Error bounds on the C3–C4 spin correlation in CH₂CHCHCHO

C₄H₅O is the planar all-trans zigzag CH₂–CH–CH–CH–O, numbered 1 to 5 in that order. Its chain bonds lie in the yz plane at ±30° to +y, with the even atoms towards +z, and all its angles are 120°. It has C1–C2 = 1.38, C2–C3 = 1.41, C3–C4 = 1.45, C4–O5 = 1.23 and C–H = 1.09 Å. Ĥ is the Coulomb Hamiltonian of 5 π electrons (32 more are frozen) in 5 orbitals: π₁² π₂² π₃¹ of Hartree–Fock (ROHF) in cc-pVDZ, and the 2 virtual π combinations closest to the STO-3G space. Its rounded integrals define a finite-basis problem, not the continuum one. Energies are in mEh, with totals counted from E(ROHF) = −229.194 Eh. The spin-averaged Fock levels are π₁ −525 (52% on O5), π₂ −424 (45% on C2), π₃ −142 (59% on C3), π₄ 237 (34% on C4) and π₅ 361. Percentages are uncertified weights of orbitals on atoms and, below, of vectors in excitations i → a of the ROHF determinant (only the largest are listed).

ψ is the lowest of 75 ²A″ states (in Cs), and A is the C3–C4 spin correlation, the scalar product of the π spins on the two atoms. Operators are projected on these states. Atomic orbitals are the valence STO-3G functions, projected on the active orbitals and Löwdin-orthogonalized. Enclose ⟨A⟩ in ψ from the means E, a and standard deviations σ, Δ of Ĥ, A in trial states φ: Ritz vectors in the Hartree–Fock determinant's Krylov spaces. A sharp floor under the second level may be used. Bounds are rounded outwards. Widths are taken from the printed bounds; other table entries, intermediate steps and diagnostics use unrounded values.

As an exception, ratios quoted in the text come from the printed numbers. Bounds on sin θ are rounded up, and the worst-case cos θ down.

On the ²A″ states, verified factorizations give A₋ = −0.75 ≤ A ≤ A₊ = 0.25. The determinant's Δ² = 0.281² is 23% π₁ → π₄, 14% π₁ → π₅ and 12% π₁ → π₃, and its σ² = 209² is 14% π₁² → π₄², 13% π₁² → π₄ π₅ and 9.4% π₂² → π₄². The second ²A″ level (55% π₂ → π₃), rounded down, is β = 73. A verified Cholesky factorization of Ĥ − β plus a rank-one term proves that only ψ lies below it (this step needs the whole matrix, and is not timed below).

Write ψ = φ cos θ + χ sin θ, with χ ⊥ φ. Any admixture of levels above β adds to the spread of φ's energy, so (Temple, Eckart) tan θ ≤ σ/(β − E), which for Krylov 2 is 80.82/(73 + 54.1): at worst, sin θ = 0.5366 and cos θ = 0.8438. If B ⪰ 0 has mean b in φ, Cauchy–Schwarz gives ⟨B⟩ ≥ ⟨ψ|B|φ⟩²/b ≥ (b cos θ − Δ sin θ)²/b for a positive bracket (Weinhold). Here a = −0.069 and Δ = 0.3395. For B = A + 0.75 the bracket is 0.681×0.8438 − 0.3395×0.5366 = 0.392, so ⟨A⟩ ≥ −0.75 + 0.392²/0.681 ≈ −0.53. For B = 0.25 − A the bracket is 0.319×0.8438 − 0.3395×0.5366 = 0.087, so ⟨A⟩ ≤ 0.25 − 0.087²/0.319 ≈ 0.23.

The same steps for each trial state, with the milliseconds taken to find it, give:
φ | dimension | ms | E | σ | a | Δ | sin θ ≤ | lower | upper
ROHF | 1 | <0.1 | 0.0 | 209 | −0.044 | 0.281 | 0.945 | A₋ | A₊
Krylov 2 | 2 | 0.1 | −54.1 | 80.8 | −0.069 | 0.339 | 0.537 | −0.53 | 0.23
Krylov 4 | 4 | 0.2 | −62.7 | 23.1 | −0.085 | 0.356 | 0.169 | −0.22 | 0.04
Krylov 6 | 6 | 0.2 | −63.6 | 9.44 | −0.100 | 0.363 | 0.0690 | −0.16 | −0.05
Krylov 8 | 8 | 0.3 | −63.7 | 3.23 | −0.104 | 0.364 | 0.0236 | −0.122 | −0.087
Krylov 12 | 12 | 0.4 | −63.7 | 0.499 | −0.1040 | 0.363 | 0.00366 | −0.1067 | −0.1013
Krylov 16 | 16 | 0.5 | −63.7 | 0.0420 | −0.10336 | 0.363 | 0.000308 | −0.10359 | −0.10313

The ROHF value, −0.0442499, is first excluded by Krylov 6, and Krylov 16 proves that correlation in this space lowers ⟨A⟩ by 0.05888 to 0.05935. ⟨A⟩ is negative, as Krylov 6 is the first to prove. The width at Krylov 16 is 0.78% of 0.0591, the distance from ROHF's −0.0442 to the uncertified true −0.1033.

Diagonalization (uncertified) gives E₀ = −63.73 and ⟨A⟩ = −0.103344, and locates the slack. For some of the trial states, the table compares the bound on sin θ that an exact E₀ would allow with the true value, and then shows what the error χ is made of and how much it changes ⟨A⟩:
φ | E − E₀ | Eckart's √((E − E₀)/(β − E₀)) | true sin θ | χ | unsigned cosine of χ and (A − a)φ | linear term, sin 2θ ⟨χ, Aφ⟩ | ⟨A⟩ − a
Krylov 2 | 9.6 | 0.27 | 0.16 | 85% singles | 0.31 | −0.033 | −0.035
Krylov 4 | 1.0 | 0.088 | 0.065 | 84% singles | 0.40 | −0.018 | −0.018
Krylov 6 | 0.15 | 0.034 | 0.024 | 88% singles | 0.19 | −0.0033 | −0.0033
Krylov 8 | 0.020 | 0.013 | 0.0092 | 92% singles | 0.12 | 0.00083 | 0.00083
Krylov 12 | 0.00064 | 0.0022 | 0.0018 | 91% singles | 0.50 | 0.00067 | 0.00067

At Krylov 4, the bound on sin θ is 2.6 times the truth: it allows for an error only 137 above E₀, while the root-mean-square excitation is 356.

With Krylov 16's sin θ ≤ 0.000308, the same quantity at some other places is bounded too:
place | range | ROHF | a | Δ | lower | upper
C1–C2 | [−0.75, 0.25] | −0.2693 | −0.35998 | 0.404 | −0.36024 | −0.35973
C2–C3 | [−0.75, 0.25] | −0.0982 | −0.21495 | 0.403 | −0.21520 | −0.21470
C4–O5 | [−0.75, 0.25] | −0.2862 | −0.40438 | 0.382 | −0.40462 | −0.40414
C1–C3 | [−0.75, 0.25] | 0.0586 | 0.11824 | 0.173 | 0.11813 | 0.11835
C1–C4 | [−0.75, 0.25] | 0.001 | −0.02247 | 0.312 | −0.02267 | −0.02227
C1–O5 | [−0.75, 0.25] | 0.0105 | 0.04009 | 0.261 | 0.03992 | 0.04025
C2–C4 | [−0.75, 0.25] | −0.0009 | 0.01331 | 0.262 | 0.01314 | 0.01347

This proves the order C4–O5 < C1–C2 < C2–C3 < C3–C4 < C1–C4 < C2–C4 < C1–O5 < C1–C3, whereas ROHF puts C1–C4 above C2–C4.

Varying C4–O5, with new orbitals, Krylov 16 gives:
C4–O5 | β − E | σ | sin θ ≤ | range | a | Δ | lower | upper
1.10 Å | 143 | 0.0287 | 0.000201 | [−0.75, 0.25] | −0.06513 | 0.341 | −0.06527 | −0.06498
1.23 Å | 137 | 0.0420 | 0.000308 | [−0.75, 0.25] | −0.10336 | 0.363 | −0.10359 | −0.10313
1.40 Å | 107 | 0.0868 | 0.000810 | [−0.75, 0.25] | −0.1896 | 0.393 | −0.1903 | −0.1889

So ⟨A⟩ falls at each step from 1.10 Å to 1.40 Å.